Moment hierarchy for the spin-3/2 Heisenberg model on the J₁–J₂ pyrochlore lattice, J = (1, 1)

Spins 3/2 sit on the infinite J₁–J₂ pyrochlore lattice. Its 3D cell has four sites (A1 to A4), and A2(0,0,1) is A2 shifted by (0,0,1) cells. Each cell's 36 bonds form two symmetry classes:
class 1, J₁ = 1: A1–A2, A1–A2(0,0,1), A1–A3, A1–A3(1,0,0), A1–A4, A1–A4(0,1,0), A2–A3(1,0,0), A2–A3(0,0,−1), A2–A4(0,1,0), A2–A4(0,0,−1), A3–A4, A3–A4(−1,1,0) (first neighbours, making a connected net)
class 2, J₂ = 1: A1–A2(−1,0,0), A1–A2(0,−1,0), A1–A2(1,0,1), A1–A2(0,1,1), A1–A3(0,1,0), A1–A3(0,0,−1), A1–A3(1,−1,0), A1–A3(1,0,1), A1–A4(1,0,0), A1–A4(0,0,−1), A1–A4(−1,1,0), A1–A4(0,1,1), A2–A3, A2–A3(0,1,0), A2–A3(1,0,−1), A2–A3(1,−1,−1), A2–A4, A2–A4(1,0,0), A2–A4(0,1,−1), A2–A4(−1,1,−1), A3–A4(−1,0,0), A3–A4(0,1,0), A3–A4(−1,0,−1), A3–A4(0,1,1) (second neighbours, making a connected net)
H = Σ J Sᵢ·Sⱼ counts each bond once, with ħ = 1. Bound the ground-state energy per site, e.

Bounds and proved ranges are rounded outwards (lower ends down, upper ends up), and a tiny safety margin can shift even round values. Gaps and percentages come from the printed numbers.

Let c₁, c₂ be the means of ⟨S·S⟩ over each class. Then e = 3c₁ + 6c₂. Adding angular momenta shows 3c₂ ≥ −21/4 on a triangle (A1, A2(−1,0,0), A3(0,0,−1)) and 12c₁ + 6c₂ ≥ −39/2 on a complete multipartite graph of 1 + 2 + 2 + 2 sites (A1, A2, A2(0,0,1), A3, A3(1,0,0), A4, A4(0,1,0)). Multiplying by 1.5 and 0.25 and summing gives e ≥ −12.7500.

Any state bounds e from above. These repeat a unit along the given cell vectors, perhaps with commuting or disjoint gates on top, so that interval arithmetic can evaluate them on the infinite lattice.
optimized unit | repeated by | e ≤
16 unentangled spins | (2,−2,2) (1,0,0) (0,1,1) | −7.2959
16 spins with 144 commuting gates exp(−iθSᶻSᶻ), one a bond, in local axes | (2,−2,2) (1,0,0) (0,1,1) | −7.7384
two 8-site clusters | (2,−2,2) (1,0,0) (0,1,1) | −7.4209
two 8-site clusters joined by eight 2-site gates | (2,−2,2) (1,0,0) (0,1,1) | −7.4641

The matrix ⟨P†Q⟩ over any list of operators is positive semidefinite in every state. A ground state averaged over symmetries keeps its energy, so entries can be equated under translations and 48 point operations, and many vanish or coincide by spin symmetries and time reversal. Optimizing over the remaining entries, or moments, is a semidefinite program, whose dual certificate is verified in interval arithmetic. The list is centred on A1, with 1 included, and reach is the sum of an operator's sites' distances from the centre, in bonds. For example, with A1, A2, A2(−1,0,0) as sites 0 to 2, the matrix's real part, summed over components, includes
P \ Q | S₀ | S₁ | S₂ | iS₀×S₁ | iS₀×S₂
S₀ | 15/4 | c₁ | c₂ | −c₁ | −c₂
S₁ | c₁ | 15/4 | ⟨S₁·S₂⟩ | c₁ | 0
S₂ | c₂ | ⟨S₁·S₂⟩ | 15/4 | 0 | c₂
iS₀×S₁ | −c₁ | c₁ | 0 | 225/16 − c₁ − ⟨(S₀·S₁)²⟩ | (15/4)⟨S₁·S₂⟩ − Re⟨(S₀·S₁)(S₀·S₂)⟩
iS₀×S₂ | −c₂ | 0 | c₂ | (15/4)⟨S₁·S₂⟩ − Re⟨(S₀·S₁)(S₀·S₂)⟩ | 225/16 − c₂ − ⟨(S₀·S₂)²⟩

rung | operators added (how many) | moments | e ≥ | relative gap to −7.7384 | uncertified c₁, c₂ | seconds
1 | Sᵢ to reach 1 (19) | 10 | −12.1876 | 57% | −0.63, −1.72 | <0.1
2 | Sᵢ to reach 2 (103) | 56 | −12.1876 | 57% | −0.63, −1.72 | <0.1
3 | Sᵢ·Sⱼ on bonds to reach 3 (276) | 772 | −12.1876 | 57% | −0.63, −1.72 | 1
4 | Sᵢ×Sⱼ on bonds to reach 2 (66) | 948 | −8.7627 | 13% | −0.51, −1.21 | 2
5 | rank-2 SᵢSⱼ on bonds to reach 2 (66) | 948 | −8.7627 | 13% | −0.51, −1.21 | 3
6 | Sᵢ×Sⱼ on bonds to reach 3 (276); rank-2 SᵢSⱼ on bonds to reach 3 (276) | 2117 | −8.5703 | 11% | −0.52, −1.17 | 13
Rank 2 is the symmetric traceless part of the tensor product. Here and below, a list inherits the bound of any list that it contains, where that is higher than its own solve gave.

Starting from rung 5's −8.7627, each group of operators is either dropped or extended by one shell, and the extensions' gains were used to choose rung 6:
operators | e ≥ if dropped | next reach (how many) | moments | e ≥ if extended
Sᵢ | −11.8824 | not run | – | –
Sᵢ·Sⱼ on bonds | −10.7975 | not run | – | –
Sᵢ×Sⱼ on bonds | −12.1876 | 3 (276) | 2117 | −8.5704
rank-2 SᵢSⱼ on bonds | −8.7627 | 3 (276) | 2117 | −8.7627
Dropping Sᵢ×Sⱼ on bonds costs most, 3.4249 or 334% of that rung's gap. Of the extensions that were run, that of Sᵢ×Sⱼ on bonds gains most, 0.1923 or 19% of that rung's gap.

Rung 6 raises the −12.7500 worked out above to −8.5703, with a separate certificate that isn't printed. So −8.5703 ≤ e ≤ −7.7384, which is 0.4425 to 1.2744 below the unentangled state's −7.2959. Minimizing and maximizing a mean under rung 5 and e ≤ −7.7384 bounds it too.
symmetry-averaged mean | rung 6, uncertified | best trial state | proved range
c₁ | −0.517 | −0.349 | −0.990 to 0.065
c₂ | −1.170 | −1.115 | −1.326 to −0.794
S·S on A1–A1(1,0,0) (2 steps) | 1.365 | not run | ≥ −0.240
S·S on A1–A1(1,−1,0) (2 steps) | 1.367 | not run | ≥ −0.192

At other values of J₂, rung 5 and a state with commuting gates, its repeating unit and angles chosen afresh for each row, give these bounds, beside the rung's uncertified means:
J₂ | e ≥ | e ≤ | relative gap | c₁ | c₂ | S·S on A1–A1(1,0,0)
0.25 | −4.1625 | −3.7523 | 11% | −0.98 | −0.81 | 2.74
0.5 | −5.4526 | −4.8679 | 12% | −0.91 | −0.90 | 2.75
0.75 | −6.9921 | −6.0733 | 15% | −0.63 | −1.14 | 1.67
1.25 | −10.6012 | −9.4157 | 13% | −0.43 | −1.24 | 1.08
1.5 | −12.4843 | −11.0998 | 12% | −0.36 | −1.27 | 0.90
2 | −16.3286 | −14.4787 | 13% | −0.27 | −1.29 | 0.67